14 free fermions in a floor plan of nine rectangles

· A B C D E
F G H I · ·

The lettered columns are 1, 2, 2, 1, 2 and 3 wide, and the rows, from the top, 1 and 3 high. Spinless fermions fill the lowest 14 levels λₙ of the continuum −∇² in their union, which has hard walls. Bound each level and the total energy. Is Weyl's two-term formula a bound?

Bounds are rounded outwards (lower ones down, upper ones up). Gaps and percentages come from the printed numbers.

With area 28, the Li–Yau bound on the sum is 2π×14²/28 ≥ 43.98. Cutting the region into rectangles, and freeing each side that isn't entirely wall, lowers every level. A rectangle's levels are π² times the sum of (half-waves/length)² along x and y:

piece | size | hard on | levels/π²
ABC | 5×1 | left, top | (1/10)² + (1/2)² = 13/50; (3/10)² + (1/2)² = 17/50; (1/2)² + (1/2)² = 1/2; (7/10)² + (1/2)² = 37/50; too high: (9/10)² + (1/2)² = 53/50
DE | 5×1 | right, bottom, top | too high: (1/10)² + 1 = 101/100
FGHI | 6×3 | left, right, bottom | (1/6)² + (1/6)² = 1/18; (1/3)² + (1/6)² = 5/36; (1/6)² + (1/2)² = 5/18; (1/2)² + (1/6)² = 5/18; (1/3)² + (1/2)² = 13/36; (2/3)² + (1/6)² = 17/36; (1/2)² + (1/2)² = 1/2; (2/3)² + (1/2)² = 25/36; (1/6)² + (5/6)² = 13/18; (5/6)² + (1/6)² = 13/18; too high: (1/3)² + (5/6)² = 29/36

Hard partitions raise every level:

piece | size | levels/π²
ABCGHI | 5×4 | (1/5)² + (1/4)² = 41/400; (2/5)² + (1/4)² = 89/400; (1/5)² + (1/2)² = 29/100; (2/5)² + (1/2)² = 41/100; (3/5)² + (1/4)² = 169/400; (1/5)² + (3/4)² = 241/400; (3/5)² + (1/2)² = 61/100; (4/5)² + (1/4)² = 281/400; (2/5)² + (3/4)² = 289/400; (4/5)² + (1/2)² = 89/100; (3/5)² + (3/4)² = 369/400; (1/5)² + 1 = 26/25; 1 + (1/4)² = 17/16; too high: (2/5)² + 1 = 29/25
DE | 5×1 | (1/5)² + 1 = 26/25; too high: (2/5)² + 1 = 29/25
F | 1×3 | too high: 1 + (1/3)² = 10/9

Crouzeix–Raviart levels μₙ on triangles of diameter at most h give 1/λₙ ≤ 1/μₙ + (0.1893h)² (Liu). This proves λ₁₇ ≥ 10.7, which lets the Lehmann–Goerisch method turn 16 piecewise polynomial Ritz functions into lower bounds. Level by level, there are four lower bounds and two upper ones:

n | ≥ cut | ≥ enclosing 11×4 box | ≥ Liu | ≥ Lehmann | ≤ Ritz | ≤ partitioned
1 | 0.54 | 0.69 | 0.92 | 0.9269 | 0.9270 | 1.02
2 | 1.37 | 0.94 | 1.81 | 1.8205 | 1.8206 | 2.20
3 | 2.56 | 1.35 | 2.77 | 2.7943 | 2.7944 | 2.87
4 | 2.74 | 1.92 | 3.16 | 3.1893 | 3.1894 | 4.05
5 | 2.74 | 2.54 | 3.83 | 3.8728 | 3.8730 | 4.17
6 | 3.35 | 2.65 | 4.87 | 4.9319 | 4.9320 | 5.95
7 | 3.56 | 2.79 | 5.47 | 5.5394 | 5.5396 | 6.03
8 | 4.66 | 3.20 | 5.85 | 5.9234 | 5.9236 | 6.94
9 | 4.93 | 3.55 | 6.68 | 6.7743 | 6.7745 | 7.14
10 | 4.93 | 3.77 | 7.00 | 7.1232 | 7.1234 | 8.79
11 | 6.85 | 4.50 | 7.61 | 7.7301 | 7.7303 | 9.11
12 | 7.12 | 4.61 | 8.67 | 8.8380 | 8.8387 | 10.27
13 | 7.12 | 5.40 | 9.01 | 9.2148 | 9.2155 | 10.27
14 | 7.30 | 5.63 | 9.97 | 10.1533 | 10.1630 | 10.49

Below, bracketing sums the cut and partitioned columns, and the finer Liu row and the last row sum theirs. The other rows are separate runs. Rows with a polynomial degree use Lehmann–Goerisch and Ritz, on meshes that are plain or graded towards the re-entrant corners. Liu's totals are compared with the last upper bound.

method | size | total ≥ | total ≤ | gap/upper | time
bracketing | 3 and 3 pieces | 59.7 | 89.3 | 33% | –
Liu, h = 0.79 | 406 edges | 64.07 | – | 19% | 60 ms
Liu, h = 0.20 | 6808 edges | 77.62 | – | 1.6% | 1.0 s
degree 2 | 119 functions | no bound, as Ritz value 16 is 11.84 | 82.32 | – | 10 ms
degree 3 | 286 functions | 73.4 | 79.3 | 7.4% | 40 ms
degree 3, graded | 490 functions | 74.8 | 79.2 | 5.6% | 50 ms
degree 5, graded | 1996 functions | 78.832 | 78.845 | 0.016% | 0.1 s

With perimeter 30, Weyl's (28λ − 30√λ)/(4π) = n − 1/2 gives 1.56, 2.30, 2.97, 3.61, 4.22, 4.82, 5.41, 5.99, 6.56, 7.12, 7.68, 8.24, 8.79, 9.33. It is over 0.6% too high for n = 1, 2, 3, 4, 5 and 8 and over 0.6% too low for n = 6, 7, 9, 11, 12, 13 and 14, so it bounds the levels from neither side. Its total is 78.6.